Weighted clusters for the spin-1/2 XXZ model on the stacked maple-leaf lattice, J = (1, 1, 1, 1), Δ = −0.25

Spins 1/2 sit on the infinite stacked maple-leaf lattice (identical layers directly above each other). Its 3D cell has six sites (A1 to A6), and A4(0,−1,0) is A4 shifted by (0,−1,0) cells. Each cell's 21 bonds form four symmetry classes:
class 1, J₁ = 1: A1–A2, A1–A5, A2–A5, A3–A4, A3–A6, A4–A6 (in a layer, making triangles)
class 2, J₂ = 1: A1–A4(0,−1,0), A2–A6, A3–A5(−1,0,0) (in a layer, making dimers)
class 3, J₃ = 1: A1–A3(1,0,0), A1–A6(0,−1,0), A2–A3, A2–A4(0,−1,0), A4–A5(−1,0,0), A5–A6 (in a layer, making hexagons)
class 4, J₄ = 1: A1–A1(0,0,1), A2–A2(0,0,1), A3–A3(0,0,1), A4–A4(0,0,1), A5–A5(0,0,1), A6–A6(0,0,1) (between layers, making chains)
H = Σ J (SˣᵢSˣⱼ + SʸᵢSʸⱼ + Δ SᶻᵢSᶻⱼ) counts each bond once, with Δ = −0.25 and ħ = 1. Bound the ground-state energy per site, e.

Bounds are rounded outwards (lower ones down, upper ones up). Unless stated otherwise, gaps and percentages come from the printed numbers.

Let t₁, t₂, t₃, t₄ be the means of ⟨SˣSˣ + SʸSʸ⟩ over each class and z₁, z₂, z₃, z₄ those of ⟨SᶻSᶻ⟩ over each class. Then e = t₁ + 0.5 t₂ + t₃ + t₄ − 0.25 z₁ − 0.125 z₂ − 0.25 z₃ − 0.25 z₄. One bond splits by its total Sᶻ, with levels −0.4375, 0.5625, −0.0625. Term by term, e ≥ −(7/2) × 0.4375 > −1.5313.

Any state bounds e from above. These repeat a unit along the given cell vectors, perhaps with commuting or disjoint gates on top, so that interval arithmetic can evaluate them on the infinite lattice.
optimized unit | repeated by | e ≤
24 unentangled spins | (1,2,0) (1,0,1) (0,0,2) | −0.5780
24 spins with 84 commuting gates exp(−iθSᶻSᶻ), one a bond, in local axes | (1,2,0) (1,0,1) (0,0,2) | −0.5966
one 16-site and one 8-site cluster | (1,2,0) (1,0,1) (0,0,2) | −0.5891
one 16-site and one 8-site cluster joined by six 4-site gates | (1,2,0) (1,0,1) (0,0,2) | −0.5926

For Anderson's cluster bound, spread one cell's total couplings, 6 for t₁, 3 for t₂, 6 for t₃, 6 for t₄, −1.5 for z₁, −0.75 for z₂, −1.5 for z₃ and −1.5 for z₄, over the matching terms in a cluster, to make an operator W. Averaged over its symmetry copies, ⟨W⟩ = 6e in the ground state, so e ≥ λ/6 for its lowest eigenvalue λ. The weights can be tuned, and other terms added with weights that cancel over equivalent places, since neither changes that average. These are five of 38 clusters tried with tuned weights, each the best trade-off of bound and simplicity in its size range, except IV, picked as a weaker contrast:
I, A1 with six of its seven neighbours: A1, A3(1,0,0), A5, A2, A6(0,−1,0), A1(0,0,1), A1(0,0,−1)
II, A1 with its seven neighbours and one further site: A1, A3(1,0,0), A5, A2, A4(0,−1,0), A6(0,−1,0), A2(1,0,0), A1(0,0,1), A1(0,0,−1)
III, a class-3 bond with ten of its eleven neighbours: A1, A3(1,0,0), A5, A4(1,0,0), A2, A4(0,−1,0), A6(0,−1,0), A1(0,0,1), A1(0,0,−1), A3(1,0,1), A3(1,0,−1), A2(1,0,0)
IV, a class-1 triangle with nine of its twelve neighbours: A1, A2, A5, A6, A3(1,0,0), A4(0,−1,0), A1(0,0,1), A1(0,0,−1), A2(0,0,1), A2(0,0,−1), A5(0,0,1), A5(0,0,−1)
V, a triangle with eleven of its 13 neighbours: A1, A5, A3(1,0,0), A4(1,0,0), A2, A6(1,0,0), A2(1,0,0), A4(0,−1,0), A6(0,−1,0), A3(1,0,1), A3(1,0,−1), A1(0,0,1), A1(0,0,−1), A6

The table has certified lower bounds on e, with the number of free weights in brackets. The gap is from a row's best bound to the best trial state's energy, relative to that energy's magnitude, 0.5966.
cluster | sites | bonds by class | equal weights | tuned weights | added pair terms | added four-site terms | gap | seconds
I | 7 | 3+1+2+2 | −0.8372 | −0.6649 (6) | −0.6611 (10) | none free | 11% | 0.2
II | 9 | 4+2+4+2 | −0.7634 | −0.6599 (14) | −0.6553 (24) | not run | 9.8% | 0.6
III | 12 | 5+2+7+4 | −0.7170 | −0.6464 (22) | −0.6420 (50) | not run | 7.6% | 8
IV | 12 | 9+3+3+6 | −0.7020 | −0.6801 (2) | −0.6798 (4) | not run | 14% | 0.9
V | 14 | 7+4+8+4 | −0.7246 | −0.6423 (32) | −0.6377 (82) | not run | 6.9% | 50
On V, tuned weights close 64% of the gap from −0.7246 and added pair terms 3.6%. The 9 sites of II beat the 12 of IV by 0.0245.

Number the sites of I from 1 to 7. Each row's terms share its weight evenly.
for | terms | equal weight | mean in a ground state of that W | tuned weight
t₁ | 1–3 | 2 | 0.181 | 4.31
t₁ | 1–4 | 2 | −0.244 | 0.9
t₁ | 3–4 | 2 | −0.322 | 0.79
t₂ | 2–3 | 3 | −0.367 | 3
t₃ | 1–2 | 3 | −0.232 | 5.53
t₃ | 1–5 | 3 | −0.309 | 0.47
t₄ | 1–6, 1–7 | 6 | −0.309 | 6
z₁ | 1–3 | −0.5 | 0.014 | −1.21
z₁ | 1–4 | −0.5 | −0.031 | 0.07
z₁ | 3–4 | −0.5 | −0.097 | −0.36
z₂ | 2–3 | −0.75 | −0.132 | −0.75
z₃ | 1–2 | −0.75 | −0.036 | −3.11
z₃ | 1–5 | −0.75 | −0.062 | 1.61
z₄ | 1–6, 1–7 | −1.5 | −0.062 | −1.5
Equal weights let t₁ be −0.322 on 3–4 but 0.181 on the equivalent 1–3. Tuning gives these two terms the weights 0.79 and 4.3, and both means become −0.125 in a mixture of the tuned W's lowest states. For total Sᶻ = 1/2, 3/2, 5/2, 7/2, W's lowest levels are −3.9899, −3.9137, −3.4551, −1.3125. With these rounded weights, interval Cholesky factorization proves W ≥ −3.9900, so e ≥ −0.6650. The table's −0.6649 comes from a separate certificate, with the weights tuned to seven decimals.

That optimum still tells apart operators that the lattice makes equivalent. Added terms equalize the sets (a), (b) and (c) in turn, each the best of up to four tried, using three of the four further free weights.
set | added terms | mean just before its turn | weight
(a) | Sᶻ₂Sᶻ₆, Sᶻ₂Sᶻ₇ | −0.063 | −1.01
(a) | Sᶻ₅Sᶻ₆, Sᶻ₅Sᶻ₇ | −0.015 | 1.01
(b) | SˣSˣ + SʸSʸ on 3–6, 3–7 | 0.116 | −0.22
(b) | SˣSˣ + SʸSʸ on 4–6, 4–7 | 0.148 | 0.22
(c) | SˣSˣ + SʸSʸ on 2–6, 2–7 | 0.256 | −0.48
(c) | SˣSˣ + SʸSʸ on 5–6, 5–7 | 0.262 | 0.48
The 14 earlier weights are now 4.16, 1.04, 0.8, 3, 5.46, 0.54, 6, −1.1, −0.02, −0.38, −0.75, −3.16, 1.66, −1.5. With this rounding, W ≥ −3.9673, so e ≥ −0.6613, a gain of 0.0037. With unrounded weights, the three steps bring 80%, 14% and 6% of the gain. The table's −0.6611 comes from a separate certificate, with all ten free weights tuned to seven decimals.

The best lower bound is the table's entry for V with added pair terms, whose certificate isn't printed. So −0.6377 ≤ e ≤ −0.5966, which is 0.0186 to 0.0597 below the unentangled state's −0.5780.
uncertified mean | optimum of cluster V | best trial state | difference × coefficient in e
t₁ | −0.1260 | −0.1186 | 0.0074
t₂ | 0.0151 | 0.0152 | 0.0001
t₃ | −0.2495 | −0.2300 | 0.0195
t₄ | −0.2934 | −0.2679 | 0.0255
z₁ | −0.0141 | −0.0073 | −0.0017
z₂ | 0.0039 | 0.0063 | −0.0003
z₃ | −0.0359 | −0.0199 | −0.0040
z₄ | −0.0470 | −0.0251 | −0.0055
The last column adds up to 0.0410, which differs from cluster V's gap of 0.0411 owing to rounding.

Retuning cluster III, without added terms, at other values of Δ gives these bounds, beside some of its uncertified means:
Δ | e ≥ | z₁ | z₂ | z₃ | z₄
−0.85 | −0.7438 | 0.25 | 0.25 | 0.25 | 0.25
−0.65 | −0.6163 | 0.03 | 0.05 | −0.01 | −0.04
−0.45 | −0.6266 | −0.01 | 0.01 | −0.03 | −0.05
−0.05 | −0.6691 | −0.02 | 0.0004 | −0.04 | −0.06
0.15 | −0.6954 | −0.03 | −0.01 | −0.05 | −0.06
0.55 | −0.7610 | −0.04 | −0.02 | −0.06 | −0.08
Used as a trial state at another Δ, the original ground state has energy e + (z₁ + 0.5 z₂ + z₃ + z₄)(Δ + 0.25), which can't be below that row's bound. Since e ≤ −0.5966, Δ = 0.55 gives z₁ + 0.5 z₂ + z₃ + z₄ ≥ (−0.7610 + 0.5966)/0.8 ≥ −0.206 and Δ = −0.65 gives z₁ + 0.5 z₂ + z₃ + z₄ ≤ (−0.6163 + 0.5966)/(−0.4) ≤ 0.050.